Interstitial ordering on the honeycomb lattice, with a hard core, V₇, V₈, V₉ and V₁₀

The infinite honeycomb lattice consists of the integer points (x, y) with x − y not divisible by 3, with metric R² = x² + xy + y². Each site has an occupation n = 0 or 1, and H = Σ V nᵢnⱼ, counting each pair once, with couplings labelled by symmetry class. No two particles may form a pair of class 1, 2, 3, 4, 5 or 6. The particles model guest atoms in one gallery of prismatic sites, ignoring any lower symmetry of the host.

class | R² | example | pairs per site
1 | 1 | (1,0) to (0,1) | 3/2
2 | 3 | (2,0) to (0,1) | 3
3 | 4 | (−1,0) to (1,0) | 3/2
4 | 7 | (−2,0) to (0,1) | 3
5 | 9 | (−2,0) to (1,0) | 3
6 | 12 | (−2,0) to (0,2) | 3
7 | 13 | (4,0) to (0,1) | 3
8 | 16 | (−2,0) to (2,0) | 3/2
9 | 19 | (−2,0) to (1,2) | 3
10 | 21 | (1,0) to (0,5) | 6

Bound the least energy per site E₀ at each filling θ from 0 to close packing, for (V₇, V₈, V₉, V₁₀) = (−4, 3, −2, 1), (−4, −1, 3, 2), (10, 7, 5, 6) and (5, 3, 4, 3).

With spatial averages θ = ⟨n⟩ and P = ⟨nᵢnⱼ⟩, the energy per site is E = 3V₇P₇ + (3/2)V₈P₈ + 3V₉P₉ + 6V₁₀P₁₀. An inequality that holds in every state of a small cluster can be averaged over all the cluster's symmetry images. That makes it a linear constraint on these moments in any configuration, periodic or not. Below, a, b, c, … are the values on a cluster's sites, in order, and brackets give the classes of their pairs. Coexisting domains of two structures attain the chord between their points (θ, E). Kanamori's method proves a chord to be E₀ by writing E minus the chord as a sum of nonnegative terms.

For (−4, 3, −2, 1), E = −12P₇ + (9/2)P₈ − 6P₉ + 6P₁₀. A search of periodic cells suggests these structures, with moments (θ, P₇, P₈, P₉, P₁₀):
I: the empty lattice; (0, 0, 0, 0, 0); E = 0
II: particles only at (4,0), (0,1), with periods (3,3), (6,−6) (24-site cell); (1/12, 1/36, 0, 1/36, 0); E = −1/2
III: particles only where 4x − y ≡ 1, 17 mod 33 (22-site cell); (1/11, 1/33, 1/33, 1/66, 1/66); E = −5/22

On the 5-site cluster a (3,−1), b (1,0), c (4,0), d (−1,1), e (0,4) [ab, ac, ad, bc, bd excluded; be, de in class 7; ce in 8; ae in 9; cd in 10], L₁ = ⟨cd(1−e) + e(1−a)(1−b)(1−c)(1−d)⟩ = θ − 2P₇ − P₈ − P₉ + P₁₀ ≥ 0.
Chord I–II is exact, as E + 6θ = 6L₁ + (21/2)P₈ ≥ 0.
On the 12-site cluster a (0,−2), b (2,−2), c (0,−1), d (1,−1), e (−2,0), f (−1,0), g (1,0), k (2,0), l (−1,1), m (0,1), o (−2,2), p (0,2) [63 pairs excluded; ap, bo, ek in 8], the integer N = a+b+c+d+e+f+g+k+l+m+o+p has ⟨N⟩ = 12θ and ⟨N²⟩ = 12θ + 6P₈, so (N−1)(N−2) ≥ 0 gives L₂ = 1 − 12θ + 3P₈ ≥ 0.
Chord II–III is exact, as E − (36θ − 7/2) = 6L₁ + (7/2)L₂ ≥ 0.
On a (2,−2), b (0,−1), c (1,−1), d (3,−1), e (−1,0), f (1,0), g (2,0), k (−1,1), l (0,1), m (2,1), o (−2,2), p (0,2), r (1,2), s (−1,3) [81 pairs excluded; ar, br, bs, de, em, mo in 7; ao, ds in 8; as, do in 9], N = a+b+c+d+e+f+g+k+l+m+o+p+r+s has ⟨N⟩ = 14θ and ⟨N²⟩ = 14θ + 12P₇ + 4P₈ + 4P₉, so (N−1)(N−2) ≥ 0 gives L₃ = 1 − 14θ + 6P₇ + 2P₈ + 2P₉ ≥ 0.
On a (1,−3), b (2,−2), c (0,−1), d (1,−1), e (3,−1), f (2,0), g (4,0), k (−1,1), l (0,1), m (2,1), o (0,2), p (−2,3), add these lines, whose means follow the arrows:
  a + g + p → 3θ
  −(af + al + dg + dp + fp + gl) → −6P₇
  −(am + ao + bp + cg + ep + gk) → −6P₁₀
Over 32 allowed states the least sum is 0, so L₄ = θ − 2P₇ − 2P₁₀ ≥ 0.
Also 1/11 − θ = (2/11)L₁ + (1/11)L₃ + (1/11)L₄, so III is close-packed.

So at chemical potential μ the ground state has θ = 1/12 for −6 < μ < 36. A linear program at fixed θ also bounds E₀, starting from the range that the one-site moment leaves each term alone (Fréchet's inequalities). The table gives its bound at the θ of II and III as larger clusters are admitted, and the worst gap there, relative to |E| = 1/2 of II.

θ | 1/12 | 1/11 | gap
each term alone (Fréchet) | −3/2 | −18/11 | 282%
plus L on ≤ 5 sites | −1/2 | −6/11 | 64%
plus L on ≤ 12 sites | −1/2 | −5/22 | 0
plus L on ≤ 14 sites | −1/2 | −5/22 | 0

For (−4, −1, 3, 2), E = −12P₇ − (3/2)P₈ + 9P₉ + 12P₁₀. The candidates are:
I: θ = 0, E = 0
IV: particles only where 2x + 7y ≡ 1, 14 mod 36 (24-site cell); (1/12, 1/24, 0, 0, 0); E = −1/2
III: θ = 1/11, E = −1/11

Chord I–IV is exact, as E + 6θ = 6L₁ + (9/2)P₈ + 15P₉ + 6P₁₀ ≥ 0.
On a (0,−1), b (4,−1), c (−1,0), d (4,0), e (−1,1), f (3,1), g (0,2), k (1,2), l (−1,3), m (1,3), add:
  a + b → 2θ
  −(ak + al + bg + bm) → −4P₇
  −2ab → −2P₈
  cm + dl − (af + be) → 0, in class 9
  am + bl − (ad + bc) → 0, in class 10
Over 32 allowed states the least sum is 0, so L₅ = θ − 2P₇ − P₈ ≥ 0.
On a (0,−2), b (2,−2), c (0,−1), d (1,−1), e (3,−1), f (−2,0), g (−1,0), k (1,0), l (2,0), m (−1,1), o (0,1), p (2,1), r (−2,2), s (0,2), t (1,2) [90 pairs excluded; ae, bt, ct, eg, gp, pr in 7; as, br, fl in 8; ap, er, ft in 9; at, ef, fp in 10], N = a+b+c+d+e+f+g+k+l+m+o+p+r+s+t has ⟨N⟩ = 15θ and ⟨N²⟩ = 15θ + 12P₇ + 6P₈ + 6P₉ + 6P₁₀, so (N−1)(N−2) ≥ 0 gives L₆ = 1 − 15θ + 6P₇ + 3P₈ + 3P₉ + 3P₁₀ ≥ 0.
Chord IV–III is exact, as E − (54θ − 5) = (3/2)L₁ + (3/2)L₂ + 15L₅ + (7/2)L₆ ≥ 0.
So θ = 1/12 for −6 < μ < 54.

For (10, 7, 5, 6), E = 30P₇ + (21/2)P₈ + 15P₉ + 36P₁₀. The candidates are:
I: θ = 0, E = 0
V: particles only at (1,0), with periods (3,3), (−3,6) (18-site 3×3 cell); (1/18, 0, 0, 0, 0); E = 0
II: θ = 1/12, E = 5/4
III: θ = 1/11, E = 2

Chord I–V is exact, as E = 30P₇ + (21/2)P₈ + 15P₉ + 36P₁₀ ≥ 0.
On a (2,−2), b (3,−2), c (0,−1), d (1,−1), e (3,−1), f (4,−1), g (−1,0), k (1,0), l (2,0), m (4,0), o (−1,1), p (0,1), r (2,1), s (3,1), t (0,2), u (1,2), v (3,2), w (−1,3), β (1,3), γ (2,3), ζ (−1,4), η (0,4), add:
  −(a + b + d + e + f + k + l + m + o + p + r + s + t + u + v + w + β + γ) → −18θ
  as + au + bo + bt + dm + eγ + ft + fβ + kγ + mp + pv + vw → 12P₇
  bv + dβ + ew + os − gζ → 3P₈
  aw + bβ + dv + fo + mw + oγ → 6P₉
  av + aβ + bw + bγ + cm + dγ + eζ + fg + fw + fη + gs + mo + mζ + ov → 14P₁₀
  aγ − cη → 0, in a further class 11, with R² = 25
Over 118 allowed states the least sum is −1, so L₇ = 1 − 18θ + 12P₇ + 3P₈ + 6P₉ + 14P₁₀ ≥ 0.
Chord V–II is exact, as E − (45θ − 5/2) = (5/2)L₇ + 3P₈ + P₁₀ ≥ 0.
On a (0,−2), b (2,−2), c (3,−2), d (0,−1), e (1,−1), f (3,−1), g (−2,0), k (−1,0), l (1,0), m (2,0), o (−1,1), p (0,1), r (2,1), s (−2,2), t (0,2), u (1,2) [101 pairs excluded; af, bu, co, ct, du, fk, kr, rs in 7; at, bs, gm in 8; ar, cg, fs, gu in 9; au, cs, fg, gr in 10], N = a+b+c+d+e+f+g+k+l+m+o+p+r+s+t+u has ⟨N⟩ = 16θ and ⟨N²⟩ = 16θ + 16P₇ + 6P₈ + 8P₉ + 8P₁₀, so (N−1)(N−2) ≥ 0 gives L₈ = 1 − 16θ + 8P₇ + 3P₈ + 4P₉ + 4P₁₀ ≥ 0.
Chord II–III is exact, as E − (99θ − 7) = (21/2)L₁ + (5/8)L₂ + (51/8)L₈ ≥ 0.
So θ = 1/18 for 0 < μ < 45 and θ = 1/12 for 45 < μ < 99. At θ = 1/11 the linear program's bound, with Fréchet's inequalities always kept, drops from 2 to 37/22 without L₁. No other single L matters there.

For (5, 3, 4, 3), E = 15P₇ + (9/2)P₈ + 12P₉ + 18P₁₀. The candidates are:
I: θ = 0, E = 0
V: θ = 1/18, E = 0
IV: θ = 1/12, E = 5/8
III: θ = 1/11, E = 23/22

Chord I–V is exact, as E = 15P₇ + (9/2)P₈ + 12P₉ + 18P₁₀ ≥ 0.
Chord V–IV is exact, as E − ((45/2)θ − 5/4) = (5/4)L₇ + (3/4)P₈ + (9/2)P₉ + (1/2)P₁₀ ≥ 0.
Chord IV–III is exact, as E − ((111/2)θ − 4) = 3L₁ + (1/4)L₂ + (9/2)L₅ + (15/4)L₈ ≥ 0.
So θ = 1/18 for 0 < μ < 45/2 and θ = 1/12 for 45/2 < μ < 111/2. At θ = 1/11 the linear program's bound drops from 23/22 to 21/22 without L₁ and 54/55 without L₅. No other single L matters there.

The searches whose results were kept took 0.6 s, with candidate clusters and inequalities already listed.